Delsarte–Yudin bounds for 96 particles on the sphere S⁴ with the logarithmic repulsion −ln r

N = 96 classical particles lie on the unit sphere in ℝ⁵, and r is the chord between two. The energy E sums −ln r over all 4560 pairs, and E₀ is its minimum.

Bounds are rounded outwards (lower ones down, upper ones up). Gaps come from the printed bounds, and shares of the gap are rounded so that they add up.

With t = x·y = 1 − r²/2, a pair has f(t) = −½ ln(2 − 2t). The zonal polynomials of S⁴ are P₁ = t, P₂ = (5t² − 1)/4, P₃ = (7t³ − 3t)/4, P₄ = (21t⁴ − 14t² + 1)/8, P₅ = (33t⁵ − 30t³ + 5t)/8, P₆ = (429t⁶ − 495t⁴ + 135t² − 5)/64, … By the addition theorem, each structure factor S_k = 1 + (1/48) Σ_pairs P_k(t) is a sum of squares. For h = Σ c_k P_k,
E = 4608 c₀ − 48 h(1) + Σ_pairs (f − h) + 48 Σ_(k≥1) c_k S_k,
so E₀ ≥ 4608 c₀ − 48 h(1) if h ≤ f and c₁, c₂, … ≥ 0.

Where should h touch f? The uniform moments are ⟨t^j⟩ = 0, 1/5, 0, 3/35, 0, 1/21, 0, 1/33, … If S₁ to S_m vanished, a particle's 95 partners would have Σ t^j = 96⟨t^j⟩ − 1 = −1, 91/5, −1, 253/35, −1, 25/7, −1, 21/11, … up to j = m. Rule m, the Gauss or Radau quadrature for these sums, puts w partners at each root t of a polynomial. As f's derivatives are nonnegative, its Hermite interpolant there is an h ≤ f. Each has c_k ≥ 0, and proves E₀ ≥ 48 Σ w f. The last column is the rule's own 1 + Σ w P_(m+1)(t), which no real configuration can make negative. All entries are calculated from the unrounded t and w.
m | polynomial | t (w) | f(t) | lower bound | S_(m+1)
1 | 95t + 1 | −0.011 (95) | −0.3518 | −1605 | −23
2 | (t + 1)(235t − 43) | −1 (15.54), 0.183 (79.46) | −0.6931, −0.2455 | −1454 | −25
3 | 225t² + 10t − 43 | −0.460 (46.23), 0.416 (48.77) | −0.5358, −0.07807 | −1371.7 | −9.7
4 | (t + 1)(301t² − 66t − 43) | −1 (4.5), −0.284 (53.4), 0.503 (37.09) | −0.6931, −0.4715, 0.003189 | −1352.9 | −9.9
5 | 266t³ + 35t² − 104t − 5 | −0.672 (20.45), −0.048 (48.92), 0.588 (25.63) | −0.6035, −0.3698, 0.09664 | −1341.93 | −4.2
6 | (t + 1)(693t³ − 91t² − 231t + 13) | −1 (1.64), −0.544 (27.7), 0.056 (44.29), 0.620 (21.38) | −0.6931, −0.5639, −0.3180, 0.1373 | −1339.28 | −3.1
7 | 483t⁴ + 210t³ − 252t² − 70t + 13 | −0.808 (7.88), −0.396 (29.79), 0.132 (38.33), 0.637 (19.01) | −0.6426, −0.5135, −0.2758, 0.1602 | −1338.378 | 0.94
At m = 8 the rule needs w = −3.1 at t = −1. Rule 7 has S₉ = 5.6, S₁₀ = 1.2, S₁₁ = −2.8, S₁₂ = 1.2, S₁₃ = 1.6.

For an explicit h of degree 5, round the nodes to −0.7, −0.7, 0, 0, 0.6, 0.6 (doubled where h is tangent). Calculated unrounded and shown to 5 decimals, f's divided differences are
order 0: −0.61189, −0.61189, −0.34657, −0.34657, 0.11157, 0.11157
order 1: 0.29412, 0.37902, 0.5, 0.76358, 1.25
order 2: 0.12129, 0.17283, 0.43929, 0.81071
order 3: 0.07363, 0.20497, 0.61902
order 4: 0.10103, 0.3185
order 5: 0.16728
h = −0.61189 + 0.29412(t + 0.7) + 0.12129(t + 0.7)² + 0.07363(t + 0.7)²t + 0.10103(t + 0.7)²t² + 0.16728(t + 0.7)²t²(t − 0.6)
= −0.34657 + 0.5t + 0.22469t² + 0.15653t³ + 0.23486t⁴ + 0.16728t⁵
= −0.2815 + 0.60691 P₁ + 0.30501 P₂ + 0.17634 P₃ + 0.08947 P₄ + 0.04055 P₅.
Here f − h = (t + 0.7)²t²(t − 0.6)² f⁽⁶⁾(ξ)/720 ≥ 0, h(1) = 0.9368 and E₀ ≥ −1342.2.

Rule 7 violates S₁₁ ≥ 0. Linear programs go further, with h ≤ f proved in interval arithmetic.
degree | k > 7 held at S_k ≈ 0 | nearest shells t (w) with w ≥ 0.01, uncertified | lower bound | next S_k ≤ −0.002 (k ≤ 24) | seconds
11 | 11 | −0.228 (20.43), 0.167 (33.43), 0.641 (18.38) | −1338.256 | S₁₂ = −0.83 | 0.07
12 | 11, 12 | −0.165 (18.08), 0.176 (31.53), 0.641 (18.3) | −1338.249 | S₁₃ = −0.43 | 0.07
13 | 11, 12, 13 | −0.067 (15.15), 0.192 (28.06), 0.642 (18.17) | −1338.230 | – | 0.08

The best of 742 numerical descents has, numerically, 96 inequivalent sites, with t from −0.954 to 0.736. Its verified energy gives −1338.230 ≤ E₀ ≤ −1337.744. Random positions average −1260.75, so the correlation energy (the amount that the upper bound saves) is 76.99. Relative to the correlation energy, the gap is 347% at degree 1, 151% at 2, 44% at 3, 20% at 4, 5.4% at 5, 2.0% at 6, 0.82% at 7, 0.67% at 11, 0.66% at 12 and 0.63% at 13.

Of the remaining gap of 0.486, Σ (f − h) supplies 42.8% (all shares are uncertified, and from unrounded values). Here the trial's pairs are assigned to the relaxed optimum's nearest shell in t:
r | partners, relaxed | partners, trial | share of gap
0.846 | 18.2 | 19.08 | 34.3%
1.271 | 28.1 | 25.69 | 3.0%
1.461 | 15.2 | 17.21 | 0.1%
1.641 | 14.1 | 13.21 | under 0.1%
1.755 | 14.3 | 14.6 | 0.4%
1.921 | 5.25 | 5.21 | 5.0%
The S_k supply 57.2%, with 7.2% from those that the next table leaves out. Forbidding P_k at degree 13 adds the last column to the relative gap. A 0 means zero within the solvers' tolerance.
k | c_k | relaxed S_k | trial S_k | share of gap | loss
1 | 0.613 | 0 | 0 | 0% | 1600%
2 | 0.321 | 0 | 2.9×10⁻⁵ | 0.1% | 291%
5 | 0.0662 | 0 | 0.0052 | 3.4% | 16%
6 | 0.0293 | 0 | 0.021 | 6.0% | 4.1%
7 | 0.00981 | 0 | 0.26 | 25.1% | 0.95%
8 | 0 | 1.8 | 2.2 | 0% | 0
9 | 0 | 4.1 | 2.9 | 0% | 0
10 | 0 | 0.79 | 0.68 | 0% | 0
11 | 0.00219 | 0 | 0.37 | 8.0% | 0.19%
13 | 0.000969 | 0 | 0.78 | 7.4% | 0.024%

No slack term can exceed the gap, so a ground state has every r ≥ 0.23 (by interval bounds on the last f − h; the trial's least is 0.727) and S₁ ≤ 0.486/(48c₁) ≤ 0.017, or |Σx| ≤ 1.3.